Bounds on BeLiHe⁷⁺ (line, R = 1.5 bohr) carried over from other molecules

Two electrons move in the continuum around fixed nuclei: Li, Be and He lie on a line in that order, with spacing R, where R = 1.5. In atomic units Ĥ = h₁ + h₂ + 1/r₁₂, with h = −∇²/2 − 3/r_Li − 4/r_Be − 2/r_He. Energies omit the nuclear repulsion, 8/1.5 + 12/1.5 + 6/3 ≈ 15.333. The point group is C∞v, of whose rotations about the z axis only multiples of 45° are used to sort the states. How well do certified results for other charges and sizes bound the energy E of its lowest singlet and triplet, with no new integral?

Bounds are rounded outwards (lower ones down, upper ones up), with L/κ and its weighted sum rounded down and the cost of missing charge up. Percentages come from the printed numbers.

Let another molecule have the certified lower bound L, and fit on some of these centres when enlarged κ times. Scaling gives κT − ΣZ/r + 1/r₁₂ ≥ L/κ with its charges Z, where T is the kinetic energy. From a library of solved molecules of comparable charge and size, a linear program picks some, with weights w that use no more repulsion than Ĥ has (Σw ≤ 1), and leave a share t = 1 − Σwκ ≥ 0 of T. If charges totalling z are missing once w is rounded down, they and tT are bounded like a hydrogenic atom, which costs z²/t for singlets and 5z²/(8t) for triplets. Then E is at least Σ wL/κ less that cost. Each row names a molecule, its charges and the centres that it is put on, and κ is the first two centres' distance here over that in the molecule (rounded up if irrational).

singlets of diatomics | L | κ | Z at Li | Z at Be | Z at He | L/κ | w
Li₂⁴⁺ (3, 3) on Be, He | −11.539 | 1.5/2 = 0.75 | 0 | 3 | 3 | −15.386 | 0.38
C₂¹⁰⁺ (6, 6) on Li, Be | −44.857 | 1.5/1.25 = 1.2 | 6 | 6 | 0 | −37.381 | 0.416
C₂¹⁰⁺ (6, 6) on Be, He | −44.857 | 1.5/1.25 = 1.2 | 0 | 6 | 6 | −37.381 | 0.059
N₂¹²⁺ (7, 7) on Li, He | −57.682 | 3/1.5 = 2 | 7 | 0 | 7 | −28.841 | 0.071
weighted sum |  | 0.997 | 2.993 | 3.99 | 1.991 | −25.6504 | 0.926

With z = 0.007 + 0.01 + 0.009 and t = 0.003, E ≥ −25.6504 − 0.2254 = −25.8758.

singlets of up to three centres | L | κ | Z at Li | Z at Be | Z at He | L/κ | w
LiHe₂⁵⁺ (2, 3, 2) on Li, Be, He | −11.304 | 1.5/2 = 0.75 | 2 | 3 | 2 | −15.072 | 0.5
BeHe₂⁶⁺ (2, 4, 2) on Li, Be, He | −19.003 | 1.5/1.5 = 1 | 2 | 4 | 2 | −19.003 | 0.125
BeLiH⁶⁺ (3, 4, 1) on Li, Be, He | −19.052 | 1.5/1.5 = 1 | 3 | 4 | 1 | −19.052 | 0.125
B₃¹³⁺ (5, 5, 5) on Li, Be, He | −42.865 | 1.5/1 = 1.5 | 5 | 5 | 5 | −28.577 | 0.125
NC¹¹⁺ (7, 6) on Be, Li | −56.939 | 1.5/1 = 1.5 | 6 | 7 | 0 | −37.960 | 0.125
weighted sum |  | 1 | 3 | 4 | 2 | −20.6100 | 1

No charge is missing, so E ≥ −20.6100. From above, the library's best singlet trial function for this shape, that of BeLiH⁶⁺ (3, 4, 1) on Li, Be, He, with κ = 1, has T ≤ 13.372, 1/r₁₂ ≤ 2.121 and Σ1/r ≥ 1.440 at Li, 7.230 at Be and 1.302 at He, so E ≤ 13.372 + (2.121 − 3·1.440 − 4·7.230 − 2·1.302) ≤ −20.351.

triplets of diatomics | L | κ | Z at Li | Z at Be | Z at He | L/κ | w
BeLi⁵⁺ (4, 3) on Be, Li | −15.518 | 1.5/2 = 0.75 | 3 | 4 | 0 | −20.691 | 0.217
BeLi⁵⁺ (4, 3) on Be, He | −15.518 | 1.5/2 = 0.75 | 0 | 4 | 3 | −20.691 | 0.397
C₂¹⁰⁺ (6, 6) on Li, Be | −44.837 | 1.5/1.25 = 1.2 | 6 | 6 | 0 | −37.365 | 0.256
N₂¹²⁺ (7, 7) on Li, He | −57.681 | 3/1.5 = 2 | 7 | 0 | 7 | −28.841 | 0.115
weighted sum |  | 0.9977 | 2.992 | 3.992 | 1.996 | −25.5865 | 0.985

With z = 0.008 + 0.008 + 0.004 and t = 0.0023, E ≥ −25.5865 − 0.1087 = −25.6952.

triplets of up to three centres | L | κ | Z at Li | Z at Be | Z at He | L/κ | w
LiHe₂⁵⁺ (2, 3, 2) on Li, Be, He | −10.056 | 1.5/2 = 0.75 | 2 | 3 | 2 | −13.408 | 1/3
BeLiH⁶⁺ (3, 4, 1) on Li, Be, He | −17.517 | 1.5/1.5 = 1 | 3 | 4 | 1 | −17.517 | 1/3
BLiH⁷⁺ (3, 5, 1) on Li, Be, He | −22.743 | 1.5/1.5 = 1 | 3 | 5 | 1 | −22.743 | 1/6
B₃¹³⁺ (5, 5, 5) on Li, Be, He | −41.816 | 1.5/1 = 1.5 | 5 | 5 | 5 | −27.878 | 1/6
weighted sum |  | 1 | 3 | 4 | 2 | −18.7452 | 1

No charge is missing, so E ≥ −18.7452. From above, the library's best triplet trial function for this shape, that of BeLiH⁶⁺ (3, 4, 1) on Li, Be, He, with κ = 1, has T ≤ 12.656, 1/r₁₂ ≤ 0.695 and Σ1/r ≥ 3.662 at Li, 4.717 at Be and 1.007 at He, so E ≤ 12.656 + (0.695 − 3·3.662 − 4·4.717 − 2·1.007) ≤ −18.517.

Solving this system directly shows the losses. In brackets is each bound's distance from the direct upper bound, relative to the ionization energy (the ion's ground energy, from a separate trial function, less this level's upper bound: −11.341 + 20.363 = 9.022 for ¹Σ⁺, −11.341 + 18.527 = 7.186 for ³Σ⁺):

spin | direct enclosure | direct, without electron repulsion | carried lower bounds | carried upper bound
singlet | [−20.3633017, −20.3632586] | −22.702 (26%) | −25.8758 (61%), −20.6100 (2.7%) | −20.351 (0.14%)
triplet | [−18.5274516, −18.5273968] | −19.249 (10%) | −25.6952 (100%), −18.7452 (3.0%) | −18.517 (0.14%)

The carried bounds alone put the triplet at least 1.6058 above the singlet.